Weighted clusters for the spin-1 bilinear-biquadratic model on the PtS net, J = −1, b = 2

Spins 1 sit on the infinite PtS net (square-planar and tetrahedral sites). Its 3D cell has four sites (A1, A2, B1, B2), and B1(0,1,0) is B1 shifted by (0,1,0) cells. Each cell's eight bonds are equivalent, with J = −1: A1–B1, A1–B1(0,1,0), A1–B2, A1–B2(0,1,0), A2–B1, A2–B1(1,0,0), A2–B2(0,0,−1), A2–B2(1,0,−1).
H = Σ J [Sᵢ·Sⱼ + b (Sᵢ·Sⱼ)²] counts each bond once, with b = 2 and ħ = 1. Bound the ground-state energy per site, e.

Bounds are rounded outwards (lower ones down, upper ones up), and a tiny safety margin can shift even round values. Unless stated otherwise, gaps and percentages come from the printed numbers.

Let c be the mean of ⟨S·S⟩ over the bonds and q that of ⟨(S·S)²⟩ over the bonds. Then e = −2c − 4q. One bond has S·S = −2, −1, 1 at total spin 0, 1, 2, with levels −6, −1, −3. Term by term, e ≥ −2 × 6 = −12.0000.

Any state bounds e from above. These repeat a unit along the given cell vectors, perhaps with commuting or disjoint gates on top, so that interval arithmetic can evaluate them on the infinite lattice.
optimized unit | repeated by | e ≤
four unentangled spins | (1,0,0) (0,1,0) (0,0,1) | −8 + 10⁻⁶
one 8-site cluster | (1,1,0) (1,−1,0) (0,0,1) | −8.2103
two 8-site clusters joined by four 3-site and two 2-site gates | (1,1,0) (1,−1,1) (1,−1,−1) | −8.2966

For Anderson's cluster bound, spread one cell's total couplings, −8 for c and −16 for q, over the matching terms in a cluster, to make an operator W. Averaged over its symmetry copies, ⟨W⟩ = 4e in the ground state, so e ≥ λ/4 for its lowest eigenvalue λ. The weights can be tuned, and other terms added with weights that cancel over equivalent places, since neither changes that average. These are six of 43 clusters tried with tuned weights, each the best trade-off of bound and simplicity in its size range, except V, picked as a weaker contrast:
I, B1 with three of its four neighbours: B1, A1(0,−1,0), A2, A2(−1,0,0)
II, A1 with its four neighbours: A1, B1, B2, B1(0,1,0), B2(0,1,0)
III, a bond with five of its six neighbours: A1, B1, B2, A1(0,−1,0), B2(0,1,0), A2, A2(−1,0,0)
IV, A1 with its four neighbours and three further sites: A1, B1, B1(0,1,0), B2, B2(0,1,0), A1(0,−1,0), A2, A2(−1,0,0)
V, an octagon: A1, B1, A2, B1(1,0,0), A1(1,0,0), B1(1,1,0), A2(0,1,0), B1(0,1,0)
VI, A1 with its four neighbours and five further sites: A1, B1, B1(0,1,0), B2, B2(0,1,0), A1(0,−1,0), A2, A2(−1,0,0), A2(0,0,1), A2(−1,0,1)

The table has certified lower bounds on e, with the number of free weights in brackets. The gap is from a row's best bound to the best trial state's energy, relative to 2.9633, that state's depth below the infinite-temperature energy −16/3.
cluster | sites | bonds | equal weights | tuned weights | added pair terms | added four-site terms | gap | seconds
I | 4 | 3 | −9.3334 | −9.3334 (2) | none free | none free | 35% | 0.1
II | 5 | 4 | −8.9076 | none free | none free | none free | 21% | 0.1
III | 7 | 7 | −8.9847 | −8.7836 (10) | −8.7722 (14) | −8.7715 (26) | 16% | 1
IV | 8 | 8 | −8.9036 | −8.7098 (12) | −8.7062 (24) | −8.7062 (58) | 14% | 9
V | 8 | 8 | −9.3050 | none free | none free | none free | 34% | 0.1
VI | 10 | 10 | −8.7832 | −8.6442 (6) | −8.6252 (12) | not run | 11% | 20
On VI, tuned weights close 29% of the gap from −8.7832 and added pair terms 3.9%. The 7 sites of III beat the 8 of V by 0.5335.

Number the sites of VI from 1 to 10. Each row's terms share its weight evenly.
for | terms | equal weight | mean in a ground state of that W | tuned weight
c | 1–2, 1–4 | −1.6 | −0.214 | −9.1
c | 1–3, 1–5 | −1.6 | −0.700 | 0.3
c | 2–6, 4–6 | −1.6 | −0.432 | 1.1
c | 2–7, 2–8, 4–9, 4–10 | −3.2 | −0.633 | −0.3
q | 1–2, 1–4 | −3.2 | 2.041 | −11.5
q | 1–3, 1–5 | −3.2 | 2.672 | −1.7
q | 2–6, 4–6 | −3.2 | 2.353 | −0.1
q | 2–7, 2–8, 4–9, 4–10 | −6.4 | 2.609 | −2.7
Equal weights let q be 2.041 on 1–2 but 2.672 on the equivalent 1–3. Tuning gives these two terms the weights −5.8 and −0.85, and both means become 2.378 in a mixture of the tuned W's lowest states. For total Sᶻ = 0, 1, 2, 3, 4, W's lowest levels are −34.5887, −34.5887, −34.5887, −34.4076, −34.4076, and no other sector goes below the least of them. With these rounded weights, interval Cholesky factorization proves W ≥ −34.5888, so e ≥ −8.6472. The table's −8.6442 comes from a separate certificate, with the weights tuned to seven decimals.

That optimum still tells apart operators that the lattice makes equivalent. Added terms equalize the sets (a), (b) and (c) in turn, each the best of up to four tried, using three of the six further free weights.
set | added terms | mean just before its turn | weight
(a) | (S·S)² on 1–7, 1–8, 1–9, 1–10 | 1.998 | −1.2
(a) | (S·S)² on 6–7, 6–8, 6–9, 6–10 | 2.073 | 1.2
(b) | S·S on 2–4 | −0.122 | −0.2
(b) | S·S on 3–5 | 0.023 | 0.2
(c) | (S·S)² on 1–6 | 2.060 | −0.2
(c) | (S·S)² on 7–8, 9–10 | 2.210 | 0.2
The eight earlier weights are now −5.8, 2.1, −2.4, −1.9, −8.5, −0.3, −3.1, −4.1. With this rounding, W ≥ −34.5187, so e ≥ −8.6297, a gain of 0.0175. With unrounded weights, the three steps bring 35%, 40% and 25% of the gain. The table's −8.6252 comes from a separate certificate, with all twelve free weights tuned to seven decimals.

The best lower bound is the table's entry for VI with added pair terms, whose certificate isn't printed. So −8.6252 ≤ e ≤ −8.2966, which is 0.2966 to 0.6252 below the unentangled state's −8. Diagonalizing 12 sites with periods (2,−1,0) (1,1,0) (0,0,1) gives an uncertified −8.5802.
uncertified mean | optimum of cluster VI | best trial state | difference × coefficient in e
c | −0.4180 | −0.2821 | −0.2718
q | 2.3653 | 2.2152 | 0.6004
The last column adds up to 0.3286, which is cluster VI's gap.

Retuning cluster IV, without added terms, at other values of b gives these bounds, beside its uncertified means:
b | e ≥ | c | q
0.5 | −3.0001 | 1.00 | 1.00
1 | −4.0001 | 0.21 | 1.79
1.5 | −6.3260 | −0.38 | 2.36
2.5 | −11.1288 | −0.51 | 2.43
3 | −13.5700 | −0.56 | 2.45
4 | −18.4917 | −0.63 | 2.47
Used as a trial state at another b, the original ground state has energy e + (−2q)(b − 2), which can't be below that row's bound. Since e ≤ −8.2966, b = 4 gives q ≤ (−18.4917 + 8.2966)/(−4) ≤ 2.549 and b = 1 gives q ≥ (−4.0001 + 8.2966)/2 ≥ 2.148.